A donor beside a square quantum well in a magnetic field

An electron between hard walls at z = 0 and 1 has H = ½(p + A)² − 1/r, with r measured from z = −0.25 on the axis, and A = 0.25(−y, x), in effective atomic units. In the continuum, enclose E, the lowest level with L_z = 0, measured from ½π² + 0.25.

Bounds are rounded outwards (lower ones down, upper ones up), with the costs Δ rounded down, and θ and the lowest K up. Percentages come from the printed bounds, and the one after “at most” is rounded up.

With ρ the distance in the plane, 1/r ≤ 1/ρ, and dropping the diamagnetic term gives the two-dimensional level n = 1/2, E ≥ −2 − 0.25, the last term being B(L_z − 1)/2.

Subband n is sin(nπz). The next six subbands, 2, 3, 4, 5, 6 and 7, cost 3, 8, 15, 24, 35 and 48 times ½π² more than the lowest, or at least Δ = 14.8, 39.4, 74, 118, 172 and 236. Hydrogen's ground state and the diamagnetic inequality give ⟨1/r⟩ ≤ √(2⟨K⟩) for the whole kinetic energy K. The ratio of that bound to K's excess over the threshold falls as K grows. So in the higher subbands it is greatest at their lowest K, about 20, where it's √40/14.8 ≤ θ = 0.43. So 0.57Δ is left after the attraction. Let V(ρ) be the elements of 1/r from the lowest subband, with V₁ the diagonal one. Keeping that subband alone, the planar well of depth V₁ bounds E from above. Completing a square with each higher subband's remaining cost gives the deeper well W = V₁ + ΣV²/(0.57Δ), which bounds it from below. The table shows three of the V. Its W sums five, unrounded, and charges the rest of the variance to the sixth Δ.
ρ | 1/ρ | V₁ | V to 2 | V to 3 | V to 4 | variance of 1/r | W | 0.36/ρ + 0.456 + 0.03125ρ²
0.04 | 25.0 | 1.42 | 0.37 | 0.11 | 0.066 | 0.16 | 1.44 | 9.46
0.06 | 16.7 | 1.42 | 0.37 | 0.11 | 0.065 | 0.15 | 1.43 | 6.46
0.1 | 10.0 | 1.41 | 0.36 | 0.11 | 0.062 | 0.15 | 1.42 | 4.06
0.2 | 5.00 | 1.36 | 0.32 | 0.086 | 0.048 | 0.11 | 1.37 | 2.26
0.3 | 3.33 | 1.29 | 0.28 | 0.062 | 0.035 | 0.082 | 1.30 | 1.66
0.4 | 2.50 | 1.21 | 0.23 | 0.042 | 0.024 | 0.055 | 1.22 | 1.36
0.7 | 1.43 | 0.983 | 0.12 | 0.0090 | 0.0085 | 0.015 | 0.985 | 0.986
1 | 1.00 | 0.800 | 0.067 | 1.9e-4 | 0.0041 | 0.0045 | 0.801 | 0.847
2 | 0.500 | 0.467 | 0.014 | −0.0012 | 9.2e-4 | 1.9e-4 | 0.467 | 0.761
3 | 0.333 | 0.323 | 0.0045 | −5.3e-4 | 3.3e-4 | 2.1e-5 | 0.323 | 0.857
The last column is proved to exceed W, so E ≥ −0.25 − 0.456 − 0.36²/(2·0.5²) ≥ −0.966. The mean squared separation along z is 1·(31/48 − 0.5/π²) ≈ 0.595, so far out V₁ ≈ 1/ρ − 0.298/ρ³.

Fine staircases put V₁'s level between −0.71027 and −0.70845, so E ≤ −0.70845. All the V² add up to the variance of 1/r in the lowest subband, so W's sum can stop after a few terms, with the remainder charged to the next Δ:
terms | next Δ | lower | gap/binding | seconds
0 | 14.8 | −0.71227 | 0.54% | 0.6
1 | 39.4 | −0.71220 | 0.53% | 0.6
2 | 74 | −0.71220 | 0.53% | 0.7
3 | 118 | −0.71220 | 0.53% | 0.6
5 | 236 | −0.71220 | 0.53% | 0.6
So one subband misses at most 0.53% of the binding energy, which is taken at the upper bound. The staircases' own error is 49% of the last gap.

The one-subband state has ⟨ρ⟩ ≈ 1.19 and ⟨V₁⟩ ≈ 0.793, and ⟨V²⟩/Δ is 0.016/14.8 ≈ 0.0011 for 2, 6.4e-4/39.4 ≈ 1.6e-5 for 3, 2.2e-4/74 ≈ 3.0e-6 for 4, 3.6e-5/118 ≈ 3.1e-7 for 5 and 2.0e-5/172 ≈ 1.2e-7 for 6 (uncertified).

Scaling the whole geometry, with each E measured from its own subband:
width | θ | lower | upper | gap/binding
0.3 | 0.13 | −1.19127 | −1.18942 | 0.16%
0.6 | 0.26 | −0.90520 | −0.90265 | 0.28%
0.8 | 0.35 | −0.79397 | −0.79087 | 0.39%
1 | 0.43 | −0.71220 | −0.70845 | 0.53%
1.2 | 0.52 | −0.64884 | −0.64416 | 0.73%